Spectral gap of a quantum graph with ten vertices and 17 wires

The wires are AB, AC, AE, BC, BE, CJ, DG, FH, GI of length 1; AD, DF, EH, EI, FI, GH, GJ, HJ of length 2. The Hamiltonian is −d²/dx², with ψ continuous and outgoing slopes that add up to zero at each vertex, so λ₁ = 0. Bound the gap λ₂. How far does it fall when a wire is cut at its midpoint?

Bounds are rounded outwards (lower ones down, upper ones up). Percentages and ratios come from the printed bounds.

No single cut disconnects the graph, so rearrangement compares it with a ring of the same length 25: λ₂ ≥ 4π²/625 ≥ 0.0631.

From above, take ψ linear on each wire, with A = 8, B = 9, C = 8, D = −4, E = 6, F = −8, G = −5, H = −4, I = −5, J = 2.

wire | ℓ | ∫ψ′² | ∫ψ | ∫ψ²
AB | 1 | 1 | 17/2 | 217/3
AC | 1 | 0 | 8 | 64
AD | 2 | 72 | 4 | 32
AE | 1 | 4 | 7 | 148/3
BC | 1 | 1 | 17/2 | 217/3
BE | 1 | 9 | 15/2 | 57
CJ | 1 | 36 | 5 | 28
DF | 2 | 8 | −12 | 224/3
DG | 1 | 1 | −9/2 | 61/3
EH | 2 | 50 | 2 | 56/3
EI | 2 | 121/2 | 1 | 62/3
FH | 1 | 16 | −6 | 112/3
FI | 2 | 9/2 | −13 | 86
GH | 2 | 1/2 | −9 | 122/3
GI | 1 | 0 | −5 | 25
GJ | 2 | 49/2 | −3 | 38/3
HJ | 2 | 18 | −2 | 8
all | 25 | 306 | −3 | 719

With its mean removed, λ₂ ≤ 306/(719 − (−3)²/25) = 3825/8983 ≤ 0.4259.

On all such functions, ∫ψ′² − 0.42∫ψ² has the diagonal (2.8, 2.58, 2.58, 1.3, 2.16, 1.3, 2.16, 1.52, 1.3, 1.3) and the off-diagonals −1.07 for ℓ = 1 and −0.64 for ℓ = 2. Of its pivots 2.80, 2.17, 1.16, 0.981, −1.83, 1.08, 1.40, 0.805, 0.513, 0.441, one is negative, so these functions' gap exceeds 0.42. The rest of a general ψ vanishes at the vertices, adds its energy without a cross term, and costs at least π²/4. By Cauchy–Schwarz, 1/λ₂ ≤ 1/0.42 + 4/π², so λ₂ ≥ 0.3589. Dividing the wires into equal elements, the same two arguments give:

length | nodes | lower | upper | width/upper | time
1 | 18 | 0.395 | 0.412 | 4.1% | 1 ms
1/2 | 43 | 0.3975 | 0.4017 | 1.0% | 2 ms
1/4 | 93 | 0.3981 | 0.3992 | 0.28% | 7 ms
1/8 | 193 | 0.39826 | 0.39852 | 0.065% | 30 ms

On a wire of length ℓ, a solution of energy k² is fixed by its end values, which allows an exact count. The number of levels below k² is Σ⌊kℓ/π⌋ plus the number of negative Gaussian pivots of the vertex matrix with diagonal Σ cot kℓ and off-diagonals −1/sin kℓ.

Here every kℓ is below π, so only the pivots count.

k | pivots, A to J | count
0.63111 | 4.42, 3.46, 1.87, 1.47, −3.06, 1.62, 2.14, 1.16, 0.638, 0.0012 | 1
0.63112 | 4.42, 3.46, 1.87, 1.47, −3.06, 1.62, 2.14, 1.16, 0.637, −0.0014 | 2

The count alone gives 0.398299 ≤ λ₂ ≤ 0.398313, and its lower bound is 6.3 times the first one.

A cut only removes a constraint, so it cannot raise λ₂. The same count is repeated for each wire.

cut | trial ψ at its vertices | new λ₂ ≥ | new λ₂ ≤ | change of midpoint
AD | 8, −4 | 0.23492 | 0.23493 | −41%
EI | 6, −5 | 0.25093 | 0.25094 | −37%
EH | 6, −4 | 0.26658 | 0.26659 | −33%
GJ | −5, 2 | 0.29420 | 0.29421 | −26%
CJ | 8, 2 | 0.22499 | 0.22500 | −44%
HJ | −4, 2 | 0.30555 | 0.30556 | −23%
DF | −4, −8 | 0.33704 | 0.33705 | −15%
FH | −8, −4 | 0.27226 | 0.27227 | −32%
BE | 9, 6 | 0.35609 | 0.35610 | −11%
FI | −8, −5 | 0.35810 | 0.35811 | −10%
AE | 8, 6 | 0.37734 | 0.37735 | −5.3%
AB | 8, 9 | 0.39426 | 0.39427 | −1.0%
BC | 9, 8 | 0.39234 | 0.39235 | −1.5%
DG | −4, −5 | 0.33843 | 0.33844 | −15%
GH | −5, −4 | 0.39515 | 0.39516 | −0.79%
AC | 8, 8 | 0.39827 | 0.39828 | −0.008%
GI | −5, −5 | 0.34068 | 0.34069 | −14%

Among these, the largest fall is 44%, for CJ.